A local average in the hard-core lattice gas on the square–hexagon–dodecagon lattice with two types of bond

The infinite square–hexagon–dodecagon lattice has sites A to L in each cell (x,y). With a bare letter meaning cell 0, the bonds of type 1 are the translates of A–B, A–L(0,−1), B–K(1,−1), C–D, C–E, D–F, E–H, F–I, G–J(−1,0), G–K, H–I and J–L; those of type 2 are the translates of A–C, B–D, E–G, F–J, H–K and I–L. Each site holds n = 0 or 1 particles. The Boltzmann weight has a factor (1 − nᵢnⱼ) for each bond of type 1, (1/2)^(nᵢnⱼ) for each bond of type 2 and 6^nᵢ for each site. Bound ⟨nᵢ⟩ on site B, averaged over the lattice's symmetries, in any periodic Gibbs state.

Bounds are rounded outwards (lower ones down, upper ones up), and the gaps between them come from the printed numbers.

Averaging over lattice symmetries keeps a state Gibbs. In a Gibbs state any finite set of free sites has Boltzmann probabilities given its boundary (the Dobrushin–Lanford–Ruelle equations), but the boundary's distribution is unknown. So any quantity's average lies between its least and greatest conditional mean, and terms that average to zero by symmetry may be added to it first. The tables give these conditional means, with one boundary state for each distinct row of means, and in each ⟨X⟩ is the wanted average. Boundary states that break an exclusion, or leave the free sites no allowed state, cannot occur and are left out.

Let site 0 = A be free, with the boundary 1 = B, 2 = L(0,−1), 3 = C. Take X = n₀, Y = (n₁ + n₂ + n₃)/3 and V = n₃. By symmetry ⟨X⟩ = ⟨Y⟩ and ⟨X⟩ = ⟨V⟩.
boundary | odds 0:1 | X | Y | V | X − (10/11)(X − Y) + (4/15)(X − V) | X − (17/28)(X − Y) + (11/76)(X − V)
000 | 1:6 | 6/7 | 0 | 0 | 0.306 | 0.461
001 | 1:3 | 3/4 | 1/3 | 1 | 0.305 | 0.461
010 | 1:0 | 0 | 1/3 | 0 | 10/33 | 0.202
011 | 1:0 | 0 | 2/3 | 1 | 0.339 | 0.260
110 | 1:0 | 0 | 2/3 | 0 | 0.606 | 0.405
111 | 1:0 | 0 | 1 | 1 | 0.642 | 123/266
X − (10/11)(X − Y) + (4/15)(X − V) is least at 010, so ⟨X⟩ ≥ 10/33. X − (17/28)(X − Y) + (11/76)(X − V) is greatest at 111, so ⟨X⟩ ≤ 123/266.

Let sites 0 = A and 1 = B be free, with the boundary 2 = L(0,−1), 3 = C, 4 = K(1,−1), 5 = D. Take X = (n₀ + n₁)/2 and Y = (n₂ + n₄)/2. By symmetry ⟨X⟩ = ⟨Y⟩.
boundary | odds 00:01:10 | X | Y | X − (9/29)(X − Y) | X − (1/13)(X − Y)
0000 | 1:6:6 | 6/13 | 0 | 0.318 | 0.426
0001 | 1:3:6 | 9/20 | 0 | 9/29 | 0.415
0010 | 1:0:6 | 3/7 | 1/2 | 0.451 | 79/182
0110 | 1:0:3 | 3/8 | 1/2 | 0.414 | 0.385
1010 | 1:0:0 | 0 | 1 | 9/29 | 0.077
X − (9/29)(X − Y) is least at 0001 and 1010, so ⟨X⟩ ≥ 9/29. X − (1/13)(X − Y) is greatest at 0010, so ⟨X⟩ ≤ 79/182.

Let sites 0 = K(1,−1), 1 = A and 2 = B be free, with the boundary 3 = G(1,−1), 4 = H(1,−1), 5 = L(0,−1), 6 = C, 7 = D. Take X = n₀, Y = n₃, V = n₂ and W = n₄. By symmetry ⟨X⟩ = ⟨Y⟩, ⟨X⟩ = ⟨V⟩ and ⟨X⟩ = ⟨W⟩.
boundary | odds 000:001:010:100:110 | X | Y | V | W | X − (9/37)(X − Y) − (11/35)(X − V) − (1/41)(X − W) | X − (4/65)(X − Y) − (13/30)(X − V)
00000 | 1:6:6:6:36 | 42/55 | 0 | 6/55 | 0 | 0.354 | 0.433
00001 | 1:3:6:6:36 | 21/26 | 0 | 3/52 | 0 | 0.356 | 0.433
00010 | 1:6:3:6:18 | 12/17 | 0 | 3/17 | 0 | 0.351 | 0.433
00100 | 1:6:0:6:0 | 6/13 | 0 | 6/13 | 0 | 0.338 | 366/845
00101 | 1:3:0:6:0 | 3/5 | 0 | 3/10 | 0 | 0.345 | 0.433
01000 | 1:6:6:3:18 | 21/34 | 0 | 3/17 | 1 | 0.338 | 0.388
01001 | 1:3:6:3:18 | 21/31 | 0 | 3/31 | 1 | 0.338 | 0.384
01010 | 1:6:3:3:9 | 6/11 | 0 | 3/11 | 1 | 0.338 | 0.394
01100 | 1:6:0:3:0 | 3/10 | 0 | 3/5 | 1 | 0.338 | 0.412
01101 | 1:3:0:3:0 | 3/7 | 0 | 3/7 | 1 | 0.338 | 0.402
10000 | 1:6:6:0:0 | 0 | 1 | 6/13 | 0 | 0.388 | 0.262
10001 | 1:3:6:0:0 | 0 | 1 | 3/10 | 0 | 0.3375 | 0.192
10010 | 1:6:3:0:0 | 0 | 1 | 3/5 | 0 | 0.432 | 0.322
10100 | 1:6:0:0:0 | 0 | 1 | 6/7 | 0 | 0.513 | 0.433
10101 | 1:3:0:0:0 | 0 | 1 | 3/4 | 0 | 0.479 | 0.387
11000 | 1:6:6:0:0 | 0 | 1 | 6/13 | 1 | 0.413 | 0.262
11001 | 1:3:6:0:0 | 0 | 1 | 3/10 | 1 | 0.362 | 0.192
11010 | 1:6:3:0:0 | 0 | 1 | 3/5 | 1 | 0.456 | 0.322
11100 | 1:6:0:0:0 | 0 | 1 | 6/7 | 1 | 0.537 | 0.433
11101 | 1:3:0:0:0 | 0 | 1 | 3/4 | 1 | 0.503 | 0.387
X − (9/37)(X − Y) − (11/35)(X − V) − (1/41)(X − W) is least at 10001, so ⟨X⟩ ≥ 0.3375. X − (4/65)(X − Y) − (13/30)(X − V) is greatest at 00100, so ⟨X⟩ ≤ 366/845.

Using every such identity gives a linear program for the boundary states' probabilities. Each row below adds one set of free sites, which replaces any that it contains. Gaps are relative to |⟨nᵢ⟩|, which is 0.404 at the last row's midpoint.
region added | unknowns | ⟨nᵢ⟩ ≥ | ⟨nᵢ⟩ ≤ | gap | time
each single site | 8 | 0.303 | 0.462 | 39% | <0.01 s
A, B | 7 | 0.310 | 0.433 | 30% | <0.01 s
A, C | 17 | 0.310 | 0.432 | 30% | 0.01 s
L(0,−1), A | 27 | 0.311 | 0.425 | 28% | 0.02 s
A, B, C | 26 | 0.311 | 0.425 | 28% | 0.02 s
K(1,−1), A, B | 40 | 0.390 | 0.423 | 8.2% | 0.03 s
A, B, C, D | 31 | 0.390 | 0.423 | 8.2% | 0.02 s
A, B, C, D, E | 32 | 0.393 | 0.413 | 5.0% | 0.02 s
J(0,−1), L(0,−1), G(1,−1), K(1,−1), A, B | 39 | 0.396 | 0.410 | 3.5% | 0.03 s
A, B, C, D, E, F, H | 55 | 0.398 | 0.409 | 2.7% | 0.05 s

In row 10, the range is [0.086, 0.802] from one region and its own symmetries alone, [0.396, 0.412] with identities between single sites and [0.398, 0.409] with those between pairs. The largest shifts, in total variation, that each neighbour alone can cause in a site's distribution sum to as much as 2×6/7 + 3/28 ≈ 1.82, so Dobrushin's criterion does not apply. With the weight (1/2)^(nᵢnⱼ) changed to w^(nᵢnⱼ), row 10 gives [0.374, 0.412] at w = 1/5, [0.387, 0.410] at w = 1/3, [0.405, 0.410] at w = 2/3 and [0.410, 0.412] at w = 4/5.